Weighted cluster bounds for the Hubbard model on the square lattice at n = 3/8

Spin-½ electrons move on an infinite two-dimensional lattice. The bond vectors, in the lattice basis, are (1,0), (0,1). Each site has four bonds.

  H = −Σ_bonds t T_ij + Σ_sites U d_i,

with T_ij = Σ_σ (c†_iσ c_jσ + h.c.), n_i = n_i↑ + n_i↓ and d_i = n_i↑ n_i↓. Here t = 1 and U = 10. There are n = 3/8 electrons per site, and e is the ground-state energy per site. How well do clusters of 2 to 8 sites, and stars, bound e from below?

Bounds are rounded outwards (lower ones down, upper ones up), and levels are rounded down unless marked “about”. Unless stated otherwise, gaps and percentages come from the printed numbers.

Single bonds. Sharing each site's terms equally among its bonds writes H as a sum of two-site operators h.
  2 per cell: h = −T_12 + 2.5(d_1 + d_2). Its covalent and even ionic singlets form [[0, −2], [−2, 2.5]]. With N = 0 to 4 electrons the lowest levels are 0, −1, 1.25 − 0.25√89 ≥ −1.1085, 1.5 and 5.
A bond holds N = 3/4 on average, and the cheapest mixture has N = 0 and 1, with weights 1/4 and 3/4, so e ≥ 2 × [1/4 × (0) + 3/4 × (−1)] = −1.5000.

Stars. Give each site its own terms, with μ = −1, and half of each of its bonds. Its neighbours then enter through a single orbital 2, with hopping ½√(Σt²).
  Σt² = 4 × 1², so h = −T_12 + 10 d_1 + n_1, with lowest levels 0, 0.5 − 0.5√5 ≥ −0.6181, −1.0529, 6.5 − 2.5√5 ≥ 0.9098 and 12 for N = 0 to 4.
So e ≥ −1.0529 − 1 × 0.375 = −1.4279.

Upper bounds come from trial states. Uncorrelated sites, filled at random so as to minimize just the on-site terms, have energy 0. A Hartree–Fock state in a quadrupled cell (local spins up to 0.13, hardly any net spin) gives e ≤ −0.7858. Separate strips holding 7/8 of the bonds, in matrix-product states of bond dimension 120, give e ≤ −0.8724. A gap is the distance from a lower bound to −0.8724, relative to the energy 0.8724 gained over the uncorrelated sites.

Anderson's clusters. Averaging a ground state over the lattice's symmetries keeps its energy and gives equivalent terms equal means. So if a cluster operator h has the same total coefficient, for each type of term, as one cell of H − μ Σ n_i, then e − 0.375μ = ⟨h⟩, which is at least the lowest level λ of h over all sectors of particle number and Sᶻ. Each bound has its own best μ, and a cluster's means refer to a mixture of the lowest states of h with the right density. The table gives the lower bound on e when each total is shared equally, and when the shares are optimized. Sites are named by position, so 10 is the site at (1,0).
row | sites | shape | bonds | largest sector | equal weights | optimized | gap | seconds
(a) | 00 01 10 | path | 2 | 9 | −1.4967 | −1.4247 | 63% | <0.1
(b) | 00 01 10 11 | 4-ring | 4 | 36 | −1.3370 | −1.3370 | 53% | <0.1
(c) | 00 01 02 11 | star | 3 | 36 | −1.4816 | −1.3369 | 53% | <0.1
(d) | 00 01 02 10 11 | 4-ring, one dangling site | 5 | 100 | −1.3939 | −1.3263 | 52% | <0.1
(e) | 01 10 11 12 21 | star | 4 | 100 | −1.5408 | −1.3175 | 51% | <0.1
(f) | 00 01 02 10 11 12 | two 4-rings | 7 | 400 | −1.2725 | −1.2453 | 43% | 0.2
(g) | 01 02 10 11 12 21 | 4-ring, two dangling sites | 6 | 400 | −1.3639 | −1.2543 | 44% | 0.2
(h) | 00 01 02 10 11 12 21 | two 4-rings, one dangling site | 8 | 1225 | −1.2370 | −1.1654 | 34% | 0.9
(i) | 00 01 02 10 11 12 20 21 | three 4-rings | 10 | 4900 | −1.1970 | −1.1381 | 30% | 7
(j) | 01 02 10 11 12 13 21 22 | two 4-rings, two dangling sites | 9 | 4900 | −1.2101 | −1.1201 | 28% | 3
With equal weights (d), (e) and (g) each lose to some smaller cluster. Optimized, (h) with 7 sites beats every equal-weight row. At equal size, optimized (c) beats (b), (e) beats (d) and (j) beats (i) despite having fewer bonds.

Number the sites as listed, from 1. Row (a) has bonds 12 13. Its optimized weights, at μ = −2.16, round to
  h = −2(T_12 + T_13)/2 + 4.86 d_1 + 5.14(d_2 + d_3)/2 + 1.3 n_1 + 0.86(n_2 + n_3)/2.
With 0, 1, 2, … electrons the lowest levels are about 0.00, −0.615, −0.615, 0.65, 3.35, 7.62, 14.32. The proved minimum gives e ≥ −0.6154 − 2.16 × 0.375 = −1.4254. A separate certificate, not shown, has less rounded coefficients, and its own minimum over all particle numbers gives −1.4247.

Row (e) has bonds 13 23 34 35. Its optimized weights, at μ = −2.87, round to
  h = −2(T_13 + T_23 + T_34 + T_35)/4 + 4.56(d_1 + d_2 + d_4 + d_5)/4 + 5.44 d_3 + 1.47(n_1 + n_2 + n_4 + n_5)/4 + 1.4 n_3.
The levels are about 0.00, −0.242, −0.241, 0.22, 0.66, 1.52, 2.96, 4.42, 5.88, 8.72, 15.74. The proved minimum gives e ≥ −0.2417 − 2.87 × 0.375 ≥ −1.3180. A separate certificate with less rounded coefficients gives −1.3175.

Row (f) has bonds 12 14 23 25 36 45 56. Its optimized weights, at μ = −0.91, round to
  h = −1.4(T_12 + T_23 + T_45 + T_56)/4 − 0.21(T_14 + T_36)/2 − 0.39 T_25 + 4.18(d_1 + d_3 + d_4 + d_6)/4 + 5.82(d_2 + d_5)/2 + 0.12(n_1 + n_3 + n_4 + n_6)/4 + 0.79(n_2 + n_5)/2.
The levels are about 0.00, −0.53, −0.904, −0.904, −0.897, −0.58, −0.14, 0.82, 1.91, 3.26, 4.80, 8.03, 11.82. The proved minimum gives e ≥ −0.9043 − 0.91 × 0.375 ≥ −1.2456. A separate certificate with less rounded coefficients gives −1.2453.

Row (j) has bonds 12 14 25 34 45 47 56 58 78. In its certificate, at μ = −1.25, h is the sum over rows of the coefficient times the average of the operators.
operators | equal share | mean at equal shares (uncertified) | optimized coefficient, rounded
T_ij, total −2:
  T_12, T_78 | 2/9 | 0.85 | −0.2
  T_14, T_25, T_47, T_58 | 4/9 | 0.58 | −0.89
  T_34, T_56 | 2/9 | 0.47 | −0.47
  T_45 | 1/9 | 0.87 | −0.44
d_i, total 10:
  d_1, d_2, d_7, d_8 | 1/2 | 0.01 | 3.1
  d_3, d_6 | 1/4 | 0.0004 | 0.87
  d_4, d_5 | 1/4 | 0.02 | 6.03
n_i, total 1.25:
  n_1, n_2, n_7, n_8 | 1/2 | 0.45 | 0.22
  n_3, n_6 | 1/4 | 0.12 | 0.12
  n_4, n_5 | 1/4 | 0.49 | 0.91
The levels are about 0.00, −0.39, −0.649, −0.652, −0.645, −0.59, −0.48, −0.20, 0.12, 0.69, 1.31, 2.11, 2.99, 4.00, 5.21, 8.54, 12.50. The proved minimum gives e ≥ −0.6518 − 1.25 × 0.375 ≥ −1.1206. A separate certificate with less rounded coefficients gives −1.1201. Equal weights let ⟨T_45⟩ exceed ⟨T_34⟩ by 0.40, and the optimum brings both to about 0.59.

Reweighting (j) gains 0.0900, or 27% of its gap at equal weights. By the unrounded bounds of separate runs, reweighting only n_i gives 63% of that gain, only d_i gives 31% and only T_ij gives 16%. Reweighting all but n_i gives 51%, all but d_i gives 78% and all but T_ij gives 76%.

The gap 0.2477 of (j) splits among the terms of H by the difference of their uncertified means:
term | coefficient per site | mean in the bound | in the best trial state | part of the gap
T_ij | −2 | 0.59258 | 0.46187 | 0.2614
d_i | 10 | 0.00651 | 0.00513 | −0.0138
These approximate parts add up to 0.2476.

Result: −1.1201 ≤ e ≤ −0.8724, a gap of 28%. The lower bound comes from the separate certificate for row (j). The best mean-field energy found, −0.7858, is too high by 0.0866 to 0.3343.